Exactly solvable pieces for the SU(3) Heisenberg model on the pendant-spin body-centred cubic lattice, J = (1, 1)

SU(3) spins, each with three colours, sit on the infinite body-centred cubic lattice with one extra site hanging from every site. Its 3D cell has two sites (A, B), and A(1,0,0) is A shifted by (1,0,0) cells. Each cell's five bonds form two symmetry classes:
class 1, J₁ = 1: A–A(1,0,0), A–A(0,1,0), A–A(0,0,1), A–A(1,1,1) (making a connected net)
class 2, J₂ = 1: A–B (to the pendant sites, making dimers)
H = Σ J Pᵢⱼ counts each bond once, and Pᵢⱼ swaps two sites' colours. Bound the ground-state energy per site, e.

Let pₖ be the mean of ⟨P⟩ over class k. The classes have 2 and 1/2 bonds per site, so e = 2p₁ + (1/2)p₂. An operator inequality on a small piece, averaged over its symmetry copies, constrains p₁ and p₂ in any state. Minimizing e under such constraints gives a lower bound. A piece's sites are numbered as listed. The sum C of all swaps within a set equals Σ (column − row) over the boxes of its Young diagram, which has at most three rows, and subsets' diagrams combine by the Littlewood–Richardson rule. Diagrams are given by row lengths, in the order of the C terms.

Single bonds allow −1 ≤ p₁, p₂ ≤ 1, so e ≥ −5/2, with the optimum p = (−1, −1).

Stars.
(a) On the nine-arm star {A, B, A(1,0,0), A(−1,0,0), A(0,1,0), A(0,−1,0), A(0,0,1), A(0,0,−1), A(1,1,1), A(−1,−1,−1)}, P₁₂+P₁₃+P₁₄+P₁₅+P₁₆+P₁₇+P₁₈+P₁₉+P₁,₁₀ = C(1…10) − C(2…10) has minimum −2, at [5,4,1] [5,4] (C = 10, 12), [6,3,1] [6,3] (C = 13, 15), [7,2,1] [7,2] (C = 18, 20) and others, and next −1. Its bonds 1–3, 1–4, 1–5, 1–6, 1–7, 1–8, 1–9, 1–10 (class 1) and 1–2 (class 2) give 8p₁ + p₂ ≥ −2, which the last optimum's −9 violates.
By p₂ ≥ −1 and (a), e = (1/4)p₂ + (1/4)(8p₁ + p₂) ≥ −1/4 − 1/2 = −3/4, now at p = (−1/8, −1).

Complete multipartite pieces.
(b) On the square {A, A(1,1,0), A(1,0,0), A(0,1,0)} (opposite corners first), P₁₃+P₁₄+P₂₃+P₂₄ = C(1…4) − C(3,4) − C(1,2) has minimum −2, at [2,1,1] [2] [1,1] (C = −2, 1, −1) and [2,2] [2] [2] (C = 0, 1, 1), up to swapping like groups of sites, and next 0, for example at [2,1,1] [1,1] [1,1] (C = −2, −1, −1). Its four bonds of class 1 give 4p₁ ≥ −2, which the last optimum's −1/2 satisfies.
They gain nothing, as p = (−1/8, −1) still satisfies the one inequality kept for these pieces.

Trial states give upper bounds.
A group of n sites, antisymmetrized in n colours, has P = −1 inside. Between groups of n and m sites with s colours in common, ⟨P⟩ = s/(nm).
Colour {A, B} with 1,2 and {A(0,0,1), B(0,0,1)} with 1,3, and repeat by (1,1,0), (1,0,1) and (0,1,1). Then p₁ = 1/4 and p₂ = −1, so e ≤ 0.
Colour {A, A(0,1,0), B(0,1,0)} with 1,2,3, {B} with 1, {A(0,0,1), B(0,0,1)} with 1,2 and {A(0,1,1), B(0,1,1)} with 1,3, and repeat by (1,2,1), (1,0,1) and (1,0,−1). Then p₁ = (−1 + 4 × 1/4 + 11 × 1/3)/16 = 11/48 and p₂ = (3 × (−1) + 1/3)/4 = −2/3, so e ≤ 1/8 = 0.125.
Random colours have e = 5/6, and the first state gains 5/6 on that.

Each row keeps the pieces above it, except in the last column. Gaps run from the exact fractions above to the 0 of the first state, relative to that gain.
pieces added | inequalities kept for these pieces (the strongest for each left side) | e ≥ | gap | e ≥ from these and single bonds
single bonds | 4 | −2.5000 | 300% | −2.5000
stars | 5 | −0.7500 | 90% | −0.7500
complete multipartite pieces | 1 | −0.7500 | 90% | −1.5000
The last column also rests on:
  for complete multipartite pieces, e = (1/2)p₂ + (1/2)(4p₁) ≥ −1/2 − 1 = −3/2
Of the inequalities kept in all rows together, four aren't printed above, as no bound in the table needs them.

So −0.7500 ≤ e ≤ 0.0000. The first state leaves slack 0 in p₂ ≥ −1 and 3 in (a). Multiplied by 1/4 and 1/4, that is 0% and 100% of the gap of 3/4. With e ≤ 0, the inequalities above force −0.375 ≤ p₁ ≤ 0.250.

With unweighted pieces alone, the bound depends on the number of colours as follows:
colours | inequalities that decide | e ≥
2 | 3p₁ + p₂ ≥ −1 (four-arm star); 8p₁ + p₂ ≥ −1 (nine-arm star) | −1/2
3 | p₂ ≥ −1 (bond); 8p₁ + p₂ ≥ −2 (nine-arm star) | −3/4
4 | p₂ ≥ −1 (bond); 8p₁ + p₂ ≥ −3 (nine-arm star) | −1
5 | p₂ ≥ −1 (bond); 8p₁ + p₂ ≥ −4 (nine-arm star) | −5/4
6 | p₂ ≥ −1 (bond); 8p₁ + p₂ ≥ −5 (nine-arm star) | −3/2
8 | p₂ ≥ −1 (bond); 8p₁ + p₂ ≥ −7 (nine-arm star) | −2